Delsarte–Yudin bounds for 81 particles on the sphere S² with the Riesz repulsion 1/r⁵

N = 81 classical particles lie on the unit sphere in ℝ³, and r is the chord between two. The energy E sums 1/r⁵ over all 3240 pairs, and E₀ is its minimum.

Bounds are rounded outwards (lower ones down, upper ones up). Gaps come from the printed bounds, and shares of the gap are rounded so that they add up.

With t = x·y = 1 − r²/2, a pair has f(t) = 1/(2 − 2t)^(5/2). The zonal polynomials of S² are P₁ = t, P₂ = (3t² − 1)/2, P₃ = (5t³ − 3t)/2, P₄ = (35t⁴ − 30t² + 3)/8, P₅ = (63t⁵ − 70t³ + 15t)/8, P₆ = (231t⁶ − 315t⁴ + 105t² − 5)/16, P₇ = (429t⁷ − 693t⁵ + 315t³ − 35t)/16, … By the addition theorem, each structure factor S_k = 1 + (2/81) Σ_pairs P_k(t) is a sum of squares. For h = Σ c_k P_k,
E = 3280.5 c₀ − 40.5 h(1) + Σ_pairs (f − h) + 40.5 Σ_(k≥1) c_k S_k,
so E₀ ≥ 3280.5 c₀ − 40.5 h(1) if h ≤ f and c₁, c₂, … ≥ 0.

Where should h touch f? The uniform moments are ⟨t^j⟩ = 0, 1/3, 0, 1/5, 0, 1/7, 0, 1/9, 0, … If S₁ to S_m vanished, a particle's 80 partners would have Σ t^j = 81⟨t^j⟩ − 1 = −1, 26, −1, 76/5, −1, 74/7, −1, 8, −1, … up to j = m. Rule m, the Gauss or Radau quadrature for these sums, puts w partners at each root t of a polynomial. As f's derivatives are nonnegative, its Hermite interpolant there is an h ≤ f. Each has c_k ≥ 0, and proves E₀ ≥ 40.5 Σ w f. The last column is the rule's own 1 + Σ w P_(m+1)(t), which no real configuration can make negative. The table skips some m, and its entries are calculated from the unrounded t and w.
m | polynomial | t (w) | f(t) | lower bound | S_(m+1)
1 | 80t + 1 | −0.013 (80) | 0.1714 | 555 | −39
2 | (t + 1)(79t − 25) | −1 (19.99), 0.316 (60.01) | 0.03125, 0.4576 | 1137 | −43
3 | 77t² + 2t − 25 | −0.583 (39.97), 0.557 (40.03) | 0.05607, 1.353 | 2284 | −29
4 | (t + 1)(125t² − 46t − 25) | −1 (8.88), −0.300 (40.95), 0.668 (30.17) | 0.03125, 0.09181, 2.775 | 3554 | −31
7 | 2275t⁴ + 140t³ − 1890t² − 60t + 183 | −0.863 (13.86), −0.351 (25.99), 0.319 (26.01), 0.834 (14.14) | 0.03730, 0.08338, 0.4612, 15.72 | 9598 | −20
11 | 3465t⁶ + 462t⁵ − 4515t⁴ − 420t³ + 1435t² + 70t − 65 | −0.934 (6.76), −0.670 (14.24), −0.258 (18.49), 0.208 (18.52), 0.623 (14.42), 0.897 (7.56) | 0.03398, 0.04907, 0.09966, 0.3169, 2.022, 52.22 | 17512 | −14
14 | degree 8 | −1 (1.2), −0.894 (7.09), …, 0.401 (13.76), 0.703 (10.5), 0.910 (6.09) | 0.03125, 0.03582, …, 0.6360, 3.689, 72.46 | 20010 | −6.8
15 | degree 8 | −0.964 (3.67), −0.817 (8.12), …, 0.426 (12.83), 0.711 (10.01), 0.911 (5.98) | 0.03268, 0.03970, …, 0.7093, 3.946, 74.25 | 20178 | 0
The rule for m = 16 is the same. Rule 15 has S₁₇ = 18, S₁₈ = 1.9, S₁₉ = −7.1, S₂₀ = 1.1, S₂₁ = −1.2.

For an explicit h of degree 7, round the nodes to −0.9, −0.9, −0.4, −0.4, 0.3, 0.3, 0.8, 0.8 (doubled where h is tangent). Calculated unrounded and shown to 4 decimals, f's divided differences are
order 0: 0.0355, 0.0355, 0.0762, 0.0762, 0.4312, 0.4312, 9.8821, 9.8821
order 1: 0.0467, 0.0814, 0.1361, 0.5071, 1.54, 18.9018, 123.5265
order 2: 0.0693, 0.1094, 0.53, 1.4756, 34.7237, 209.2493
order 3: 0.0802, 0.3505, 1.3508, 27.7067, 349.0512
order 4: 0.2252, 0.8336, 21.9633, 267.7871
order 5: 0.5071, 12.4292, 204.8532
order 6: 7.013, 113.1906
order 7: 62.4574
h = 0.0355 + 0.0467(t + 0.9) + 0.0693(t + 0.9)² + 0.0802(t + 0.9)²(t + 0.4) + 0.2252(t + 0.9)²(t + 0.4)² + 0.5071(t + 0.9)²(t + 0.4)²(t − 0.3) + 7.013(t + 0.9)²(t + 0.4)²(t − 0.3)² + 62.4574(t + 0.9)²(t + 0.4)²(t − 0.3)²(t − 0.8)
= −0.3318 + 0.8785t + 10.5404t² − 0.0874t³ − 56.2226t⁴ − 26.6888t⁵ + 81.9619t⁶ + 62.4574t⁷
= 3.646 + 10.2072 P₁ + 13.9292 P₂ + 14.6004 P₃ + 12.6957 P₄ + 9.4227 P₅ + 5.677 P₆ + 2.3294 P₇.
Here f − h = (t + 0.9)²(t + 0.4)²(t − 0.3)²(t − 0.8)² f⁽⁸⁾(ξ)/40320 ≥ 0, h(1) = 72.508 and E₀ ≥ 9024.

Rule 15 violates S₁₉ ≥ 0. Linear programs go further, with h ≤ f proved in interval arithmetic.
degree | k > 15 held at S_k ≈ 0 | nearest shells t (w) with w ≥ 0.01, uncertified | lower bound | next S_k ≤ −0.002 (k ≤ 40) | seconds
19 | 19 | 0.433 (12.49), 0.713 (9.91), 0.911 (5.96) | 20201 | S₂₀ = −5.0 | 0.1
20 | 19, 20 | 0.436 (12.23), 0.713 (9.86), 0.911 (5.96) | 20207 | S₂₁ = −7.5 | 0.1
21 | 19, 20, 21 | 0.459 (10.26), 0.716 (9.62), 0.911 (5.93) | 20240 | S₂₂ = −5.0 | 0.2
22 | 18, 19, 20, 21, 22 | 0.484 (7.72), 0.718 (9.44), 0.911 (5.92) | 20256 | S₂₃ = −7.9 | 0.2
40 | 18, 19, 20, 21, 22, 23, 24, 25, 26, 27, 31, 33, 35, 36, 37, 38, 39 | 0.663 (5.38), 0.745 (5.39), 0.912 (5.81) | 20356 | – | 0.2

The best of 1000 numerical descents has, numerically, the point group C2, 41 kinds of site and the Delaunay coordinations 5 (×12), 6 (×69), with t from −0.999 to 0.927. Its verified energy gives 20356 ≤ E₀ ≤ 20849. Relative to the upper bound, the gap is 97% at degree 1, 95% at 2, 89% at 3, 83% at 4, 54% at 7, 16% at 11, 4.0% at 14, 3.2% at 15, 3.1% at 19, 3.1% at 20, 2.9% at 21, 2.8% at 22 and 2.4% at 40.

Of the remaining gap of 493, Σ (f − h) supplies 55.3% (all shares are uncertified, and from unrounded values). Here the trial's pairs are assigned to the relaxed optimum's nearest shell in t, for the first 7 of 17:
r | partners, relaxed | partners, trial | share of gap
0.420 | 5.81 | 5.95 | 50.4%
0.715 | 5.39 | 5.11 | 3.3%
0.821 | 5.38 | 5.8 | 0.7%
1.059 | 9.45 | 8.89 | 0.5%
1.184 | 4.68 | 5.16 | under 0.1%
1.338 | 4.83 | 4.59 | under 0.1%
1.383 | 6.90 | 6.69 | under 0.1%
The S_k supply 44.7%, with 20.7% from those that the next table leaves out. Forbidding P_k at degree 40 adds the last column to the relative gap. A 0 means zero within the solvers' tolerance.
k | c_k | relaxed S_k | trial S_k | share of gap | loss
1 | 43.6 | 0 | 8.5×10⁻⁷ | under 0.1% | 97%
2 | 66.0 | 0 | 0.00043 | 0.2% | 94%
12 | 15.0 | 0 | 0.047 | 5.8% | 12%
13 | 8.11 | 0 | 0.040 | 2.7% | 6.8%
14 | 3.54 | 0 | 0.068 | 2.0% | 2.9%
15 | 1.02 | 0 | 0.54 | 4.6% | 0.68%
16 | 0 | 5.1 | 6.6 | 0% | 0
17 | 0 | 9.2 | 4.7 | 0% | 0
18 | 0.453 | 0 | 0.93 | 3.5% | 0.076%
19 | 1.04 | 0 | 0.61 | 5.2% | 0.45%

No slack term can exceed the gap, so a ground state has every r ≥ 0.26 (by interval bounds on the last f − h; the trial's least is 0.382) and S₁ ≤ 493/(40.5c₁) ≤ 0.28, or |Σx| ≤ 4.8.